Density-matrix bounds for FBO as O–B–F bends, (6e, 5o)

The model geometry is linear, with these bond lengths in Å: B–O 1.21; B–F 1.28. From there the angle O–B–F is set to θ = 90°, 105°, 120°, 135°, 150°, 165° and 180°. At each point H is the Coulomb Hamiltonian of 6 electrons in the 5 natural orbitals of a ¹A′ CASSCF/cc-pVDZ solution, with 8 inner orbitals (7 a′, 1 a″) kept full. This finite model is defined by its integrals in double precision, and its lower bounds say nothing about the continuum.

Orbitals at 165° (Cs labels; main atomic weights):
1 (a′): on O; O 2s 62%, O 2p 35%
2 (a″): π(B–O); O 2p 77%, B 2p 20%
3 (a′): in-plane π(B–O); O 2p 76%, B 2p 19%
4 (a′): in-plane π*(B–O); B 2p 53%, O 2p 20%, non-valence 14%
5 (a″): π*(B–O); B 2p 61%, O 2p 19%, non-valence 16%

E(θ) is H's lowest singlet eigenvalue, in millihartree (mEh) from −199.076 hartree. The correlation energy will mean its depth below the restricted Hartree–Fock solution of H that is reached from Φ, the closed-shell determinant of these orbitals with most weight in that state. How do the lower bounds hold up along this path, and do MP2 or coupled cluster fall below them?

Energy bounds are rounded outwards (lower ones down, upper ones up), and MP2, CCSD and CCSD(T) energies towards E. The bounds' gaps, and the percentages that follow, come from the printed numbers.

⟨H⟩ is linear in the one- and two-electron density matrices (the moments), so its minimum under conditions that every state obeys is a lower bound, here certified in interval arithmetic. The minimizing moments are called the optimum. With annihilators a, occupations n = a†a and their total N, ⟨B†B⟩ ≥ 0 for any linear combination B of monomials aa (D), a†a† (Q) or a†a (G). For aaa (T1) or a†aa (T2), the three-electron terms cancel in ⟨B†B + BB†⟩ ≥ 0. The moments are spin-invariant, and obey the sum rules ⟨X(N − 6)⟩ = ⟨XS_z⟩ = 0 for X = 1 or a†a.

Full CI gives the trial state Ψ (¹A′), which is numerically exact, so the gaps below are the lower bounds' own slack.
θ | natural occupations | weight of Φ | correlation energy | E ≤
90° | 2.00 1.97 1.70 0.30 0.03 | 0.84 | 122 | 130.209
105° | 2.00 1.96 1.87 0.13 0.04 | 0.92 | 97.5 | 48.131
120° | 2.00 1.96 1.92 0.08 0.04 | 0.94 | 85.8 | −5.282
135° | 2.00 1.96 1.94 0.06 0.04 | 0.95 | 78.9 | −39.274
150° | 2.00 1.96 1.95 0.05 0.04 | 0.96 | 73.9 | −59.798
165° | 2.00 1.96 1.96 0.04 0.04 | 0.96 | 70.1 | −70.090
180° | 2.00 1.96 1.96 0.04 0.04 | 0.96 | 68.0 | −72.616

Lower bounds, with each gap as a share of the correlation energy:
θ | DQ | DQG | DQG+T1 | DQG+T1+T2
90° | −78 (171%) | 125.19 (4.1%) | 127.97 (1.8%) | 129.970 (0.20%)
105° | −169 (223%) | 44.17 (4.1%) | 45.77 (2.4%) | 47.721 (0.42%)
120° | −210 (239%) | −8.13 (3.3%) | −7.186 (2.2%) | −5.724 (0.52%)
135° | −231.3 (243%) | −41.57 (2.9%) | −40.879 (2.0%) | −39.704 (0.54%)
150° | −240.7 (245%) | −61.748 (2.6%) | −61.191 (1.9%) | −60.203 (0.55%)
165° | −242.4 (246%) | −71.775 (2.4%) | −71.332 (1.8%) | −70.472 (0.54%)
180° | −241.5 (248%) | −74.071 (2.1%) | −73.779 (1.7%) | −72.987 (0.55%)
mean seconds | 0.04 | 0.08 | 0.1 | 0.3

Next is the DQG optimum, uncertified. An eigenvalue is the least value of a condition's mean square over B with coefficients of norm 1 (– if above −10⁻⁵).
θ | DQG gap | largest difference from Ψ's occupations | T1 eigenvalue | T2 eigenvalue | gap closed by T1
90° | 5.019 | 0.0080 | −0.0068 | −0.011 | 55%
105° | 3.961 | 0.011 | −0.0048 | −0.0089 | 40%
120° | 2.848 | 0.0066 | −0.0024 | −0.0047 | 33%
135° | 2.296 | 0.0040 | −0.0012 | −0.0025 | 30%
150° | 1.950 | 0.0030 | −0.00083 | −0.0017 | 29%
165° | 1.685 | 0.0026 | −0.00074 | −0.0013 | 26%
180° | 1.455 | 0.0022 | −0.00046 | −0.00091 | 20%

At 90°, where the DQG gap is largest in mEh, Ψ has the leading weights |22200⟩ 0.836, |22020⟩ 0.140, |21111⟩ 0.013 (digits are occupations of that point's natural orbitals, in order). The DQG optimum violates T2, for example on orbitals 2 [π(B–O)], 3 [in-plane π(B–O)] and 5 [π*(B–O, B–F)]. Take B₁ = a†₅↓a₅↑a₂↑ and B₂ = a†₃↓a₃↑a₂↑ (braces are anticommutators).
rounded mean of | Ψ | DQG
{B₁†, B₁} = n₂↑n₅↑(1−n₅↓) + (1−n₂↑)(1−n₅↑)n₅↓ = n₅↓ + n₂↑n₅↑ − n₂↑n₅↓ − n₅↑n₅↓ | 0.002 | 0.001
{B₂†, B₂} = n₂↑n₃↑(1−n₃↓) + (1−n₂↑)(1−n₃↑)n₃↓ | 0.002 | −0.001
{B₁†, B₂} = [n₂↑ + (1−n₂↑)]a†₃↓a†₅↑a₅↓a₃↑ = a†₃↓a†₅↑a₅↓a₃↑ | 0.002 | 0.004
The last column's −0.001 for B₂ is already impossible, and the cross term makes it worse. For B = B₁ − B₂, ⟨B†B + BB†⟩ = 0.001 − 0.001 − 2×0.004 = −0.008, against 0.000 in Ψ. Alone, this 2×2 block gives E ≥ 125.94, closing 15% of the gap.

That optimum also violates T1, for example on orbitals 3 [in-plane π(B–O)], 4 [in-plane π*(B–O)] and 5 [π*(B–O, B–F)]. Take B₁ = a₅↓a₄↑a₃↑ and B₂ = a₅↑a₄↑a₃↓.
rounded mean of | Ψ | DQG
{B₁†, B₁} = n₃↑n₄↑n₅↓ + (1−n₃↑)(1−n₄↑)(1−n₅↓) = 1 − n₃↑ − n₄↑ − n₅↓ + n₃↑n₄↑ + n₃↑n₅↓ + n₄↑n₅↓ | 0.0024 | 0.0011
{B₂†, B₂} = n₃↓n₄↑n₅↑ + (1−n₃↓)(1−n₄↑)(1−n₅↑) | 0.0020 | −0.0005
{B₁†, B₂} = [n₄↑ + (1−n₄↑)]a†₃↑a†₅↓a₅↑a₃↓ = a†₃↑a†₅↓a₅↑a₃↓ | 0.0021 | 0.0042
The last column's −0.0005 for B₂ is already impossible, and the cross term makes it worse. For B = B₁ − B₂, ⟨B†B + BB†⟩ = 0.0011 − 0.0005 − 2×0.0042 = −0.0078, against 0.0002 in Ψ. Alone, this 2×2 block gives E ≥ 125.81, closing 12% of the gap.

At 165°, Ψ has the leading weights |22200⟩ 0.962, |21111⟩ 0.016, |22020⟩ 0.011. The DQG optimum violates T2, for example on orbitals 2 [π(B–O)], 3 [in-plane π(B–O)] and 5 [π*(B–O)]. Take B₁ = a†₃↓a₃↑a₂↑ and B₂ = a†₅↓a₅↑a₂↑.
rounded mean of | Ψ | DQG
{B₁†, B₁} = n₂↑n₃↑(1−n₃↓) + (1−n₂↑)(1−n₃↑)n₃↓ = n₃↓ + n₂↑n₃↑ − n₂↑n₃↓ − n₃↑n₃↓ | 0.00534 | 0.00504
{B₂†, B₂} = n₂↑n₅↑(1−n₅↓) + (1−n₂↑)(1−n₅↑)n₅↓ | 0.00071 | 0.00081
{B₁†, B₂} = [n₂↑ + (1−n₂↑)]a†₃↑a†₅↓a₅↑a₃↓ = a†₃↑a†₅↓a₅↑a₃↓ | 0.00192 | 0.00250
In the last column the cross term's size exceeds the Cauchy–Schwarz limit √(0.00504×0.00081) = 0.00202. For B = B₁ − 2B₂, ⟨B†B + BB†⟩ = 0.00504 + 4×0.00081 − 4×0.00250 = −0.00172, against 0.00050 in Ψ. Alone, this 2×2 block gives E ≥ −71.766, closing 0.5% of the gap.

That optimum also violates T1, for example on orbitals 3 [in-plane π(B–O)], 4 [in-plane π*(B–O)] and 5 [π*(B–O)]. Take B₁ = a₅↑a₄↑a₃↓ and B₂ = a₅↓a₄↑a₃↑.
rounded mean of | Ψ | DQG
{B₁†, B₁} = n₃↓n₄↑n₅↑ + (1−n₃↓)(1−n₄↑)(1−n₅↑) = 1 − n₃↓ − n₄↑ − n₅↑ + n₃↓n₄↑ + n₃↓n₅↑ + n₄↑n₅↑ | 0.00534 | 0.00516
{B₂†, B₂} = n₃↑n₄↑n₅↓ + (1−n₃↑)(1−n₄↑)(1−n₅↓) | 0.00072 | 0.00085
{B₁†, B₂} = [n₄↑ + (1−n₄↑)]a†₃↓a†₅↑a₅↓a₃↑ = a†₃↓a†₅↑a₅↓a₃↑ | 0.00192 | 0.00250
In the last column the cross term's size exceeds the Cauchy–Schwarz limit √(0.00516×0.00085) = 0.00209. For B = B₁ − 2B₂, ⟨B†B + BB†⟩ = 0.00516 + 4×0.00085 − 4×0.00250 = −0.00144, against 0.00054 in Ψ. Alone, this 2×2 block gives E ≥ −71.771, closing 0.2% of the gap.

At 180°, Ψ has the leading weights |22200⟩ 0.964, |21111⟩ 0.016, |20220⟩ 0.0094. The DQG optimum violates T2, for example on orbitals 2, 3 [π(B–O)] and 5 [π*(B–O)]. Take B₁ = a†₂↓a₅↓a₃↑ and B₂ = a†₂↑a₅↑a₃↑.
rounded mean of | Ψ | DQG
{B₁†, B₁} = (1−n₂↓)n₃↑n₅↓ + n₂↓(1−n₃↑)(1−n₅↓) = n₂↓ − n₂↓n₃↑ − n₂↓n₅↓ + n₃↑n₅↓ | 0.0058 | 0.0052
{B₂†, B₂} = (1−n₂↑)n₃↑n₅↑ + n₂↑(1−n₃↑)(1−n₅↑) | 0.0008 | 0.0006
{B₁†, B₂} = −[n₃↑ + (1−n₃↑)]a†₂↑a†₅↓a₅↑a₂↓ = −a†₂↑a†₅↓a₅↑a₂↓ | −0.0018 | −0.0023
In the last column the cross term's size exceeds the Cauchy–Schwarz limit √(0.0052×0.0006) = 0.0018. For B = B₁ + 2B₂, ⟨B†B + BB†⟩ = 0.0052 + 4×0.0006 − 4×0.0023 = −0.0016, against 0.0018 in Ψ. Alone, this 2×2 block, the better of two tried, gives E ≥ −74.052, closing 1.3% of the gap.

MP2, CCSD (iterated from the CISD amplitudes) and CCSD(T) are floating-point values for the same H, on the restricted Hartree–Fock solution that Φ relaxes to.
θ | HOMO–LUMO gap (hartree) | MP2 | CCSD | CCSD(T)
90° | 0.45 | 160.9 | 131.69 | 130.88
105° | 0.61 | 64.2 | 50.2 | 48.79
120° | 0.75 | 6.9 | −3.66 | −4.74
135° | 0.86 | −28.6 | −38.04 | −38.83
150° | 0.95 | −49.9 | −58.83 | −59.42
165° | 1.03 | −60.9 | −69.29 | −69.76
180° | 1.06 | −64.1 | −71.87 | −72.30
All the values shown lie above the upper bounds, and so above E.

One point's lower bound and another's upper bound enclose E(90°) − E(180°), which the trial energies put at 202.825.
conditions | at least | at most | width over that
DQG | 125.19 − (−72.616) = 197.806 | 130.209 − (−74.071) = 204.28 | 3.2%
DQG+T1 | 127.97 − (−72.616) = 200.586 | 130.209 − (−73.779) = 203.988 | 1.7%
DQG+T1+T2 | 129.970 − (−72.616) = 202.586 | 130.209 − (−72.987) = 203.196 | 0.30%
DQG proves that 180° is the lowest of these points in this orbital space, whereas DQ cannot rule out 90°, 105°, 120°, 135°, 150° or 165°.